Choosing moments to bound the energy of 1,4-diphenylbutadiene in the Pariser–Parr–Pople model

The molecule is C₁₆H₁₄, with the SMILES C(C=Cc1ccccc1)=Cc1ccccc1. Its 16 carbons, numbered in that order, have one π orbital each, and the 17 bonds are 1–2–…–9, 10–11–…–16, 1–10, 4–9 and 11–16. The Hamiltonian is H = −t Σ hᵢⱼ + U Σ nᵢ↑nᵢ↓ + Σ Vᵢⱼ(nᵢ − 1)(nⱼ − 1), where hᵢⱼ = Σσ (c†ᵢσ cⱼσ + h.c.) hops along a bond. Here t = 2.4 eV and U = 11.26 eV. The geometry is idealized as flat, with bonds of 1.4 Å, regular rings, radial bonds from the rings and 120° angles in the chains; 10–1–2–3, 2–1–10–11, 1–2–3–4, 2–3–4–9 and 1–10–11–16 are trans. The last sum has each pair of atoms once. At r Å apart, Vᵢⱼ is Ohno's form U/√(1 + (Ur/14.4)²) rounded to 0.01 eV, which at the shortest distances gives 7.59 eV at 1.40 Å, 5.25 eV at 2.425 Å and 4.68 eV at 2.80 Å.

E₀ is the lowest energy of this finite lattice model with 16 π electrons. Which of nine families of constraints raise a lower bound on it most cheaply?

Bounds are rounded outwards (lower ones down, upper ones up). Unless stated otherwise, gaps and percentages come from the printed numbers.

The Hückel levels are ±5.239, ±5.094, ±4.002, ±3.220, ±2.400 (three times) and ±0.926 eV, so 16 free electrons close a shell below a gap of 1.852 eV, at a total of −51.36 eV. With the interaction, the best determinant found, which breaks spin symmetry with |n↑ − n↓| up to 0.28, gives E₀ ≤ −34.911 eV, and a matrix-product state of bond dimension 200 gives E₀ ≤ −37.223 eV. Their difference, 2.312 eV, serves as the correlation energy.

A ground state makes the matrix ⟨A†B⟩ positive semidefinite for A, B in any list of operators, and has ⟨A†(Σnᵢ − 16)⟩ = 0, so the least ⟨H⟩ under these conditions is a lower bound. The first list has 1, cᵢσ, nᵢ, nᵢ↑nᵢ↓, cᵢ↑cᵢ↓, the spins Sᵢ and their adjoints. Averaging over spin rotations, particle–hole conjugation and the twofold symmetry of H leaves 300 unknown moments, and the bound is −51.363 eV, which up to rounding is no better than dropping the interaction. No state has the optimal moments found. They make atom 4 empty, single and double with probabilities p₀ = 0.000, p₁ = 1.000 and p₂ = 0.000, for which Cauchy–Schwarz limits √(⟨h₃₄⟩² + ⟨h₄₅⟩² + ⟨h₄₉⟩²) to √(8p₁)(√p₀ + √p₂) = 0.00, yet they have √(0.888² + 1.192² + 1.192²) = 1.91.

At atom 4 the equations of motion are
  [c₄↑, H] = −2.4c₃↑ − 2.4c₅↑ − 2.4c₉↑ + 11.26n₄↓c₄↑ + φc₄↑,
  [n₄↓c₄↑, H] = 11.26n₄↓c₄↑ + φn₄↓c₄↑ − 2.4(n₄↓c₃↑ − S⁻₄c₃↓ + c†₃↓c₄↑c₄↓) − 2.4(n₄↓c₅↑ − S⁻₄c₅↓ + c†₅↓c₄↑c₄↓) − 2.4(n₄↓c₉↑ − S⁻₄c₉↓ + c†₉↓c₄↑c₄↓),
where φ = 7.59(n₃ − 1) + 7.59(n₅ − 1) + 7.59(n₉ − 1) + 5.25(n₂ − 1) + … is the potential of the other atoms.
They suggest some of these nine candidates, each taken together with adjoints, spin-rotated images and i ↔ j:
- Hubbard operators: nᵢ↓cᵢ↑ on the 16 atoms
- bond hops: c†ᵢσ cⱼσ′ on the 17 bonds
- spin-dressed electrons: Sᶻᵢcⱼ↑ + S⁻ᵢcⱼ↓ on the 17 bonds
- pair-dressed holes: c†ⱼ↓cᵢ↑cᵢ↓ on the 17 bonds
- spin-3/2 operators: S⁺ᵢcⱼ↓ on the 17 bonds
- exchange operators: Sᵢ·Sⱼ on the 17 bonds
- distant spin dressings: Sᶻᵢcₖ↑ + S⁻ᵢcₖ↓ on the 20 pairs i, k two bonds apart
- distant charge dressings: nᵢcₖ↑ on the 20 pairs i, k two bonds apart
- three-site density matrices: ρ ⪰ 0 on the 20 connected triples

Each round tries every candidate left. The table gives the share of the remaining gap that it closes, and in brackets the moments that it adds. Of those that close at least 2% and a third of the round's largest share, the best per added moment is kept. A row ends when its family is kept. We stop after six rounds. Figures for sets whose bounds aren't printed use unrounded values.

candidate | round 1 | round 2 | round 3 | round 4 | round 5 | round 6
Hubbard operators | 49% (92)
bond hops | 84% (397) | 70% (397)
spin-dressed electrons | 0% (262) | 3% (372) | 11% (362) | 25% (322)
pair-dressed holes | 24% (243) | 0.3% (362) | 16% (342) | 8% (322) | 14% (554)
spin-3/2 operators | 0% (163) | 0% (154) | 0% (144) | 1% (124) | 0% (124) | 0% (124)
exchange operators | 0% (191) | 0% (191) | 0% (327) | 1% (277) | 0% (277) | 0% (277)
distant spin dressings | 0% (334) | 3% (474) | 6% (474) | 23% (454) | 9% (754) | 16% (1008)
distant charge dressings | 0% (334) | 30% (474) | 5% (474) | 12% (454) | 12% (731) | 20% (985)
three-site density matrices | 52% (369) | 34% (340) | 28% (290)

round | added | moments | largest block | seconds for the kept set | E₀ ≥ | gap/correlation energy
1 | Hubbard operators | 392 | 16 | 0.2 | −44.413 | 311%
2 | bond hops | 789 | 18 | 0.7 | −39.371 | 93%
3 | three-site density matrices | 1079 | 18 | 2.7 | −38.765 | 67%
4 | spin-dressed electrons | 1401 | 33 | 3.6 | −38.385 | 50%
5 | pair-dressed holes | 1955 | 50 | 6.8 | −38.227 | 43%
6 | distant charge dressings | 2940 | 70 | 15 | −38.031 | 35%

The distant charge dressings work together with the Hubbard operators: they raise the bound by under 0.001 eV in round 1, but by 2.152 eV in round 2. Once the bond hops are in, the gain from three-site density matrices falls from 2.453 eV to 0.606 eV. Leaving one family out of the final set multiplies its gap by 1.17 (Hubbard operators), 4.0 (bond hops), 1.25 (three-site density matrices), 1.53 (spin-dressed electrons), 1.27 (pair-dressed holes) and 1.24 (distant charge dressings).

Here are some uncertified moments of the optima found, beside the symmetry-averaged trial state's. Some spin correlations are left out.

moment | round 1 | round 2 | round 6 | trial state
⟨n₁↑n₁↓⟩ | 0.196 | 0.176 | 0.179 | 0.184
⟨n₃↑n₃↓⟩ | 0.163 | 0.167 | 0.172 | 0.176
⟨n₄↑n₄↓⟩ | 0.233 | 0.202 | 0.206 | 0.212
⟨n₅↑n₅↓⟩ | 0.206 | 0.179 | 0.184 | 0.200
⟨n₆↑n₆↓⟩ | 0.206 | 0.185 | 0.187 | 0.201
⟨n₇↑n₇↓⟩ | 0.205 | 0.179 | 0.185 | 0.200
⟨n₈↑n₈↓⟩ | 0.208 | 0.185 | 0.188 | 0.201
⟨h₁₂⟩ | 1.110 | 1.058 | 0.930 | 0.842
⟨h₁,₁₀⟩ | 1.429 | 1.408 | 1.493 | 1.572
⟨h₃₄⟩ | 0.923 | 0.953 | 0.830 | 0.721
⟨h₄₅⟩ | 1.174 | 1.159 | 1.159 | 1.195
⟨h₄₉⟩ | 1.163 | 1.154 | 1.156 | 1.187
⟨h₅₆⟩ | 1.350 | 1.322 | 1.296 | 1.298
⟨h₆₇⟩ | 1.288 | 1.258 | 1.250 | 1.273
⟨S₁·S₂⟩ | – | – | −0.154 | −0.114
⟨S₁·S₁₀⟩ | – | – | −0.349 | −0.366
⟨S₃·S₄⟩ | – | – | −0.125 | −0.077
⟨S₄·S₅⟩ | – | – | −0.198 | −0.193
⟨S₄·S₉⟩ | – | – | −0.198 | −0.192
⟨S₅·S₆⟩ | – | – | −0.254 | −0.230

With the multipliers checked in interval arithmetic, the families kept give −38.031 ≤ E₀ ≤ −37.223 eV. For the plain Hubbard model on the same graph, in units of t, here is the bracket with the first list and Hubbard operators, and the share of it that one more family closes.

model | Hubbard, U = 1t | Hubbard, U = 2t | Hubbard, U = 4t
E₀ ≤ | −17.675 | −14.508 | −9.890
E₀ ≥ | −17.875 | −15.157 | −11.360
bond hops | 0% | 0% | 0%
spin-dressed electrons | 50% | 54% | 51%
pair-dressed holes | 10% | 9% | 7%
spin-3/2 operators | 0% | 0% | 0%
exchange operators | 0% | 0% | 0%
distant spin dressings | 31% | 27% | 22%
distant charge dressings | 13% | 8% | 3%
three-site density matrices | 10% | 13% | 19%